32 particles with the Coulomb repulsion 1/r in a periodic 2D cell

32 identical classical particles lie in a periodic cell of area 32, which is a 1 : √2 rectangle. They and their images interact by v(r) = 1/r, in a uniform neutralizing background. Enclose e₀, the least value of the energy per particle e.

Bounds, including those on the frustration, are rounded outwards (lower ones down, upper ones up) after allowing for numerical error, which can move even a round value. Gaps come from the printed bounds.

The edges are 4.757, 6.727, and the wave exp(2πik·x) with indices (n₁ n₂) has k² = q/45.255, where q = 2n₁² + n₂². Take Ewald's split v = s + w with s = erfc(√π r)/r, and let a hat denote the Fourier transform. Then e = b + ½ Σ s(r) + ½ Σ m ŵ(k). The first sum is over a particle's partners and images, averaged over particles, and the second over k ≠ 0, with m = |Σ exp(2πik·x)|²/1024. The constant is b = [−ŝ(0) − w(0)]/2 = −2. Both sums are nonnegative, so e₀ ≥ −2.0001.

A Bravais lattice fits if its reciprocal basis has integer indices with determinant ±32. The best found are:
basis | q | first three r (partners) | ½ Σ s | ½ Σ m ŵ | e, at most
(4 −4) (1 7) | 48, 51 | 1.03 (2), 1.062 (2), 1.142 (2) | 0.020584 | 0.020584 | −1.95883
(4 4) (4 −4) | 48, 48 | 1.03 (4), 1.189 (2), 1.682 (2) | 0.021534 | 0.021534 | −1.95693
(2 −6) (5 1) | 44, 51 | 0.986 (2), 1.062 (2), 1.217 (2) | 0.022883 | 0.022883 | −1.95423
(2 6) (4 −4) | 44, 48 | 0.986 (2), 1.03 (2), 1.296 (2) | 0.02416 | 0.02416 | −1.95168
None of 304 numerical descents beats the first.

Following Delsarte and Yudin, move a function g(x) = Σ g_k cos(2πk·x)/32 from the first sum to the second. Both stay nonnegative if g lies below s summed over images and g_k ≥ −ŵ(k), and the bound rises by [g₀ − g(0)]/2. Linear programs find g, and Taylor bounds on boxes prove the inequality. Gaps are relative to the 0.0412 between b and the upper bound. Unused waves have g_k = 0, so their ½ Σ m ŵ is dropped, which is listed for the best trial on the same scale. The relaxed (dual) optimum can give an unused wave an impossible m ≤ −0.002, and the first with k² < 5.5 is named.
q up to | waves | lower bound | gap | dropped | violated | seconds
12 | 30 | −1.9962 | 91% | 50% | m(0 4) = −0.25 | 0.2
27 | 64 | −1.9836 | 60% | 50% | m(2 5) = −0.41 | 0.3
50 | 108 | −1.9807 | 53% | 27% | m(1 8) = −0.0047 | 0.4
100 | 226 | −1.96054 | 4.2% | under 0.1% | m(7 2) = −0.10 | 0.6
152 | 336 | −1.96005 | 3.0% | under 0.1% | m(9 1) = −0.081 | 0.9
228 | 514 | −1.96003 | 2.9% | under 0.1% | m(2 15) = −0.038 | 1.1
So −1.96003 ≤ e₀ ≤ −1.95883.

Some waves of the best certificate, with m averaged over those related by symmetry (uncertified; 0 means zero within the solvers' tolerance):
indices | number | q | k | ŵ | ŵ + g_k | m, relaxed | m, trial
(0 1) | 2 | 1 | 0.149 | 4.77 | 4.79 | 0 | 0
(1 0) | 2 | 2 | 0.210 | 2.85 | 2.86 | 0 | 0
(1 1) | 4 | 3 | 0.257 | 2.01 | 2.02 | 0 | 0
(0 6) | 2 | 36 | 0.892 | 0.0284 | 0.00903 | 0 | 0
(4 2) | 4 | 36 | 0.892 | 0.0284 | 0.00868 | 0 | 0
(1 6) | 4 | 38 | 0.916 | 0.0236 | 0.00537 | 0 | 0
(4 3) | 4 | 41 | 0.952 | 0.0179 | 0.0025 | 0 | 0
(3 5) | 4 | 43 | 0.975 | 0.0149 | 0.00078 | 0 | 0
(2 6) | 4 | 44 | 0.986 | 0.0136 | 0 | 0.027 | 0
(4 4) | 4 | 48 | 1.030 | 0.00955 | 0 | 0.17 | 0.50
(0 7) | 2 | 49 | 1.041 | 0.00874 | 0 | 0.063 | 0
(5 0) | 2 | 50 | 1.051 | 0.00801 | 0 | 0.066 | 0
(1 7) | 4 | 51 | 1.062 | 0.00734 | 0 | 0.26 | 0.50
(5 1) | 4 | 51 | 1.062 | 0.00734 | 0 | 0.17 | 0
(3 6) | 4 | 54 | 1.092 | 0.00566 | 0 | 0.34 | 0
(5 2) | 4 | 54 | 1.092 | 0.00566 | 0 | 0.25 | 0
(2 7) | 4 | 57 | 1.122 | 0.00437 | 0 | 0.12 | 0
(4 5) | 4 | 57 | 1.122 | 0.00437 | 0 | 0.10 | 0
(5 3) | 4 | 59 | 1.142 | 0.00369 | 5.5×10⁻⁵ | 0 | 0.50
(0 8) | 2 | 64 | 1.189 | 0.00242 | 0.00082 | 0 | 0
Over all waves, and from unrounded values, the trial's ½ Σ (ŵ + g_k) m is 7% of the gap, with 5% from (5 3), and its pairs' s − g is the rest.

The infinite triangular crystal has e = −1.960516. This cell provably frustrates it, by between 0.00048 and 0.0017 per particle.